Torsional levels of 1,2-dichloro-1,1,2,2-tetrafluoroethane

Let φ be the Cl–C–C–Cl dihedral angle of 1,2-dichloro-1,1,2,2-tetrafluoroethane (SMILES FC(F)(Cl)C(F)(F)Cl). In cm⁻¹, on 2π-periodic functions,

H = −(d/dφ)F(d/dφ) + V, F = 0.239 + 0.006 cos φ,
V = 1277 + 173 cos φ + 83 cos 2φ + 1198 cos 3φ + cos 4φ − 10 cos 5φ.

V was fitted to MP2/def2-TZVP energies along a relaxed scan (rms error 10 cm⁻¹), and F to the inverse reduced moment of inertia; the rounded numbers define H. Let E₀ < E₁ < … be the levels whose states are even in φ. Bound the ground level E₀ and the spacings above it, and find what they prove about the shape of 1,2-dichloro-1,1,2,2-tetrafluoroethane. All claims are about this model, not about experiment.

Bounds, including derived ones, the tabulated min U and any figure marked "at least", are rounded outwards (lower ones down, upper ones up). Percentages come from the printed numbers.

Between 0° and 180°, V peaks at 0° (2722.0) and 120° (2351.6). The well at 62° has V = 113.449 and V″ = 11001.2, so its harmonic quantum is √(2·0.241841·11001.2) = 72.946 and its harmonic ground level 149.922. The well at 180° has V = 0.000 and V″ = 10357.0, so its harmonic quantum is √(2·0.233000·10357.0) = 69.472 and its harmonic ground level 34.736.

For any S(φ), Barta's inequality with exp S gives E₀ ≥ min U, where U = V − (FS′)′ − FS′². A cosine series S makes U a polynomial in cos φ, whose minimum is checked by Sturm's theorem.

S = −23 cos φ gives U ≈ 1213.8 + 166.7 cos φ + 146.1 cos 2φ + 1198.8 cos 3φ + 1.0 cos 4φ − 10.0 cos 5φ, with the minima 11.2 at 62° and 5.4 at 180°.

S = −57.86 cos φ + 22.66 cos 2φ gives a U with the minima 34.6617 at 66° and 34.5880 at 177°.

S = −57.233666 cos φ + 27.551067 cos 2φ + 2.0987145 cos 3φ gives a U with the minima 73 at 65°, 34.612034 at 174° and 34.612034 at 180°.

cosines in S | best min U found | distance to the upper bound 34.612074, relative to the zero-point energy 34.6 | time
1 | 5.3 | 85% | 80 ms
2 | 34.587 | 0.072% | 100 ms
3 | 34.612034 | 0.00012% | 200 ms

Excited levels need another argument. Keep cos mφ for m ≤ M. Within the omitted waves H ≥ 0.233m², and only the first 5 of them couple back, so a finite matrix bounds every level from below. That floor passes E₁ only from m ≈ √(149.8/0.233) = 25.4. The upper ends are Ritz values, and the results after this table use M = 70.

M | E₀ | E₁ | time
14 | [−261, 58] | [−229, 175] | 10 ms
28 | [−120, 36] | [−84, 151] | 20 ms
42 | [34.6053, 34.6129] | [111, 150] | 40 ms
56 | [34.612073, 34.612075] | [149.780736, 149.780738] | 60 ms
70 | [34.612073, 34.612074] | [149.780737, 149.780738] | 90 ms

In this table Barta's bound with 3 cosines is passed at M = 56. The lowest harmonic level, 34.736, is too high by at least 0.12.

With E₁ in [149.780737, 149.780738], the spacing E₁ − E₀ is 115.16 to 115.17. The same truncation works in the other sector, where the bounds are subtracted before rounding. Among sin mφ, the lowest level is 68.968 to 68.969 above E₀. E₀ is about 2317.0 below the lowest peak, at 120°.

Which levels belong to the well at 62°? A Ritz vector's residual, over the certified distance to the neighbouring levels, bounds the error in any probability (Davis–Kahan), here by 3×10⁻⁶. The weights from 0° to 120°, with its symmetric images, are:

level | energy | weight
E₀ | [34.612073, 34.612074] | ≤ 0.001
E₁ | [149.780737, 149.780738] | ≥ 0.999

So E₁ is the first of these levels to lie mostly in that range, and it is below the well's rim, 2351.6. That conformer of 1,2-dichloro-1,1,2,2-tetrafluoroethane is 115.16 to 115.17 cm⁻¹ above the ground level. Against the well at 180°, the minima alone would say 113.45, and the harmonic levels 115.19.

Gaps and ratios use the printed bounds unless stated. Intermediate decimals and uncertified values are each rounded from full precision.